Exactly solvable pieces for the spin-1 Heisenberg model on a bond-depleted body-centred cubic lattice, J = (1/2, 3/4, 1)

Spins 1 sit on an infinite body-centred cubic lattice with 3/16 of its bonds removed. Its 3D cell has four sites (A, B1 to B3), and B1(1,−1,0) is B1 shifted by (1,−1,0) cells. Each cell's 13 bonds form three symmetry classes:
class 1, J₁ = 1/2: A–B1, A–B1(1,−1,0), A–B2(0,−1,0), A–B2(1,−1,1), A–B3, A–B3(0,−1,1) (making separate nets)
class 2, J₂ = 3/4: B1–B2, B1–B2(0,−1,1), B1–B3(−1,0,0), B1–B3(0,0,1), B2–B3, B2–B3(−1,1,0) (making a connected net)
class 3, J₃ = 1: A–A(1,0,0) (making chains)
H = Σ J Sᵢ·Sⱼ counts each bond once, with ħ = 1. Bound the ground-state energy per site, e.

Decimal bounds are rounded outwards (lower ones down, upper ones up). Gaps and percentages come from the printed numbers.

Let cₖ be the mean of ⟨S·S⟩ over class k. The classes have 3/2, 3/2 and 1/4 bonds per site, so e = (3/4)c₁ + (9/8)c₂ + (1/4)c₃. An operator inequality on a small piece, averaged over its symmetry copies, constrains c₁, c₂ and c₃ in any state. Minimizing e under such constraints gives a lower bound. A piece's sites are numbered as listed, and a sum of spins shares its letter with its quantum number.

Single bonds allow −2 ≤ c₁, c₂, c₃ ≤ 1, so e ≥ −17/4, with the optimum c = (−2, −2, −2).

Stars.
(a) On the four-arm star {A, B1, B3, A(1,0,0), A(−1,0,0)}, K = S₂+S₃+S₄+S₅ and T = S₁+K give S₁·K = (1/2)T(T+1) − (1/2)K(K+1) − 1, with minimum −5 at (K, T) = (4, 3) (next −4 at (3, 2), then −3 at (2, 1)). Its bonds 1–2, 1–3 (class 1) and 1–4, 1–5 (class 3) give 2c₁ + 2c₃ ≥ −5, which the last optimum's −8 violates.
(b) The four-arm star {B1, B2, B3(−1,0,0), B3(0,0,1), B2(0,−1,1)} has the levels of (a). Its four bonds of class 2 give 4c₂ ≥ −5, which the last optimum's −8 violates.
(c) On the six-arm star {B1, A, B2, B3(−1,0,0), B3(0,0,1), A(−1,1,0), B2(0,−1,1)}, K = S₂+…+S₇ and T = S₁+K give S₁·K = (1/2)T(T+1) − (1/2)K(K+1) − 1, with minimum −7 at (K, T) = (6, 5) (next −6 at (5, 4), then −5 at (4, 3)). Its bonds 1–2, 1–6 (class 1) and 1–3, 1–4, 1–5, 1–7 (class 2) give 2c₁ + 4c₂ ≥ −7, which the last optimum's −12 violates.
By (a), (b) and (c), e = (1/8)(2c₁ + 2c₃) + (1/32)(4c₂) + (1/4)(2c₁ + 4c₂) ≥ −5/8 − 5/32 − 7/4 = −81/32, now at c = (−1, −5/4, −3/2).

Complete multipartite pieces.
(d) On the complete bipartite graph of 2 + 3 sites {A, B1(1,0,0), B3, A(1,0,0), B2(1,−1,1)}, K = S₁+S₂, L = S₃+S₄+S₅ and T = K+L give K·L = (1/2)T(T+1) − (1/2)L(L+1) − (1/2)K(K+1), with minimum −8 at (K, L, T) = (2, 3, 1) (next −6 at (2, 2, 0) and (2, 3, 2)). Its bonds 1–3, 1–5, 2–4 (class 1), 2–3, 2–5 (class 2) and 1–4 (class 3) give 3c₁ + 2c₂ + c₃ ≥ −8, which the last optimum's −7 satisfies.
They gain nothing, as c = (−1, −5/4, −3/2) still satisfies all 3 inequalities kept for these pieces. The others are 2c₁ + 2c₂ ≥ −6, from equal weights on the square {A, B2, B1, B3} (opposite corners first); and 2c₁ + c₂ + c₃ ≥ −6, from equal weights on the square {A, B1(1,0,0), B3, A(1,0,0)} (opposite corners first).

Trial states give upper bounds.
Put B1 and B3 down and A and B2 up, reversing with each step along the first, second or third axis. Then 6 of 6, 6 of 6 and 1 of 1 bonds are antiparallel, so c = (−1, −1, −1) and e ≤ −17/8 = −2.125.
On each antiparallel bond, with i up and j down, now apply exp(−2iθ SˣᵢSʸⱼ), and write s = sin θ, u = cos θ. These gates commute, and a partner of spin S shortens a site's mean spin by u^(2S). Summing 2S over a site's partners gives m = 16 (A) and 12 (B1, B2, B3). With g = uᵐ⁻¹, a gated bond's ⟨S·S⟩ is multiplied by gᵢgⱼ + s(gᵢ + gⱼ):
  c₁ = −u²⁶ − su¹¹ − su¹⁵
  c₂ = −u²² − 2su¹¹
  c₃ = −u³⁰ − 2su¹⁵
At s = 0.08, c ≈ (−1.07338, −1.08626, −1.06066) and e ≤ −2.2922.

Each row keeps the pieces above it, except in the last column. Gaps run from the exact fractions above to the −2.2922 of the gated state, relative to its magnitude.
pieces added | inequalities kept for these pieces (the strongest for each left side) | e ≥ | gap | e ≥ from these and single bonds
single bonds | 6 | −4.2500 | 85% | −4.2500
stars | 11 | −2.5313 | 10% | −2.5313
complete multipartite pieces | 3 | −2.5313 | 10% | −3.2500
The last column also rests on:
  for complete multipartite pieces, e = (5/8)c₂ + (1/4)(3c₁ + 2c₂ + c₃) ≥ −5/4 − 2 = −13/4
Of the inequalities kept in all rows together, eight aren't printed above, as no bound in the table needs them.

So −2.5313 ≤ e ≤ −2.2922. The gated state leaves slack 0.7319 in (a), 0.6550 in (b) and 0.5082 in (c). Multiplied by 1/8, 1/32 and 1/4, that is 38%, 9% and 53% of the gap of 0.2391. With e ≤ −2.2922, single bonds and the lettered inequalities force c₁ ≤ −0.521; −1.250 ≤ c₂ ≤ −0.593; −1.979 ≤ c₃ ≤ 0.207.